A one-dimensional mixture of two Bose gases and one Fermi gas with contact repulsion

Spinless particles fill an infinite line, with ħ = 1, total density 1 and pair potentials λc δ(x − x′). We bound the ground-state energy per particle, E, at λ = 0.02, 0.2, 0.5 and 10.

Species | Density | Mass | c with A | c with B | c with C
A (boson) | 0.2 | 1 | 8 | 1 | 2
B (boson) | 0.2 | 1 | 1 | 3 | 2
C (fermion) | 0.6 | 5 | 2 | 2 | –

Bounds on E and e(γ) are rounded outwards (lower ones down, upper ones up). Gaps come from the printed numbers.

A Lieb–Liniger gas of density n, inverse mass μ and coupling g has the energy density μn³e(γ)/2, with γ = g/(μn). Here e rises from γ at weak coupling to π²/3, and is enclosed from its integral equation, at the unrounded γ. The lowest state of any symmetry is bosonic, so this is a lower bound for any set of species that share μ and g. Split H into such pieces, where the μ's of those that hold a species add to at most its 1/mass, and the g's of those that hold a pair to at most its λc. The pieces' energies add to a lower bound. Like fermions never meet, so their coupling counts as ∞.

λ | Piece | n | μ | g | γ | e(γ) ≥ | Energy
0.02 | ABC | 1 | 0.0053 | 0.02 | 3.77 | 1.536 | 0.00407
0.02 | AC | 0.8 | 0.0031 | 0.02 | 8.06 | 2.152 | 0.00171
0.02 | BC | 0.8 | 0.0031 | 0.02 | 8.06 | 2.152 | 0.00171
0.02 | A | 0.2 | 0.9916 | 0.12 | 0.605 | 0.4287 | 0.00170
0.02 | B | 0.2 | 0.9916 | 0.02 | 0.101 | 0.08791 | 0.00035
0.02 | C | 0.6 | 0.1885 | ∞ | ∞ | 3.289 | 0.06696
So E ≥ 0.0765.
0.2 | ABC | 1 | 0.053 | 0.2 | 3.77 | 1.536 | 0.0407
0.2 | AC | 0.8 | 0.031 | 0.2 | 8.06 | 2.152 | 0.0171
0.2 | BC | 0.8 | 0.031 | 0.2 | 8.06 | 2.152 | 0.0171
0.2 | A | 0.2 | 0.916 | 1.2 | 6.55 | 1.989 | 0.0073
0.2 | B | 0.2 | 0.916 | 0.2 | 1.09 | 0.6832 | 0.0025
0.2 | C | 0.6 | 0.085 | ∞ | ∞ | 3.289 | 0.0302
So E ≥ 0.114.
0.5 | ABC | 1 | 0.1 | 0.5 | 5.00 | 1.768 | 0.0884
0.5 | AC | 0.8 | 0.048 | 0.5 | 13.0 | 2.486 | 0.0305
0.5 | BC | 0.8 | 0.0504 | 0.5 | 12.4 | 2.455 | 0.0317
0.5 | A | 0.2 | 0.852 | 3 | 17.6 | 2.660 | 0.0091
0.5 | B | 0.2 | 0.8496 | 0.5 | 2.94 | 1.336 | 0.0045
0.5 | C | 0.6 | 0.0016 | ∞ | ∞ | 3.289 | 0.0006
So E ≥ 0.164.
10 | ABC | 1 | 0.2 | 6.6 | 33.0 | 2.926 | 0.2926
10 | AB | 0.4 | 0.8 | 3.36 | 10.5 | 2.344 | 0.0600
So E ≥ 0.352. Unused coupling: AA 70.04, AB 0.04, AC 13.4, BB 20.04, BC 13.4.

From above, a group of species shares one Lieb–Liniger wavefunction, with μ averaged over its particles and g over its pairs. Groups that overlap are independent, and add the mean field λc n n′ for each two of their species. Separate domains divide the line; n is then the density inside one, and its energy is weighted by its share.

λ | Group | Domain (share) | n | μ | g | γ | e(γ) ≤ | Energy
0.02 | A | 1 (1) | 0.2 | 1 | 0.16 | 0.800 | 0.5372 | 0.00215
0.02 | B | 1 (1) | 0.2 | 1 | 0.06 | 0.300 | 0.2361 | 0.00094
0.02 | C | 1 (1) | 0.6 | 0.2 | ∞ | ∞ | 3.290 | 0.07106
Mean field adds 0.01040, so E ≤ 0.0846.
0.2 | A | 1 (1) | 0.2 | 1 | 1.6 | 8.00 | 2.147 | 0.0086
0.2 | B | 1 (1) | 0.2 | 1 | 0.6 | 3.00 | 1.353 | 0.0054
0.2 | C | 1 (1) | 0.6 | 0.2 | ∞ | ∞ | 3.290 | 0.0711
Mean field adds 0.1040, so E ≤ 0.190.
0.5 | A | 1 (0.37) | 20/37 | 1 | 4 | 7.40 | 2.087 | 0.0610
0.5 | B | 1 (0.37) | 20/37 | 1 | 1.5 | 2.78 | 1.292 | 0.0378
0.5 | C | 2 (0.63) | 20/21 | 0.2 | ∞ | ∞ | 3.290 | 0.1790
Mean field adds 0.0541, so E ≤ 0.332.
10 | AB | 1 (0.52) | 10/13 | 1 | 32.5 | 42.3 | 3.000 | 0.3550
10 | C | 2 (0.48) | 1.25 | 0.2 | ∞ | ∞ | 3.290 | 0.3084
So E ≤ 0.664.

Method | λ = 0.02 | λ = 0.2 | λ = 0.5 | λ = 10
E ≥, pieces of one species (0.02 s per λ) | 0.0741 | 0.085 | 0.090 | 0.096
E ≥, pieces of up to two species (0.06 s) | 0.0761 | 0.109 | 0.150 | 0.248
E ≥, pieces of up to three species (0.07 s) | 0.0765 | 0.114 | 0.164 | 0.352
E ≤, all independent | 0.0846 | 0.190 | 0.351 | 5.297
E ≤, one group | 0.8554 | 0.856 | 0.856 | 0.856
E ≤, all apart | 0.1474 | 0.318 | 0.431 | 0.672
E ≤, best grouping | 0.0846 | 0.190 | 0.332 | 0.664
best gap/upper bound | 9.6% | 40% | 51% | 47%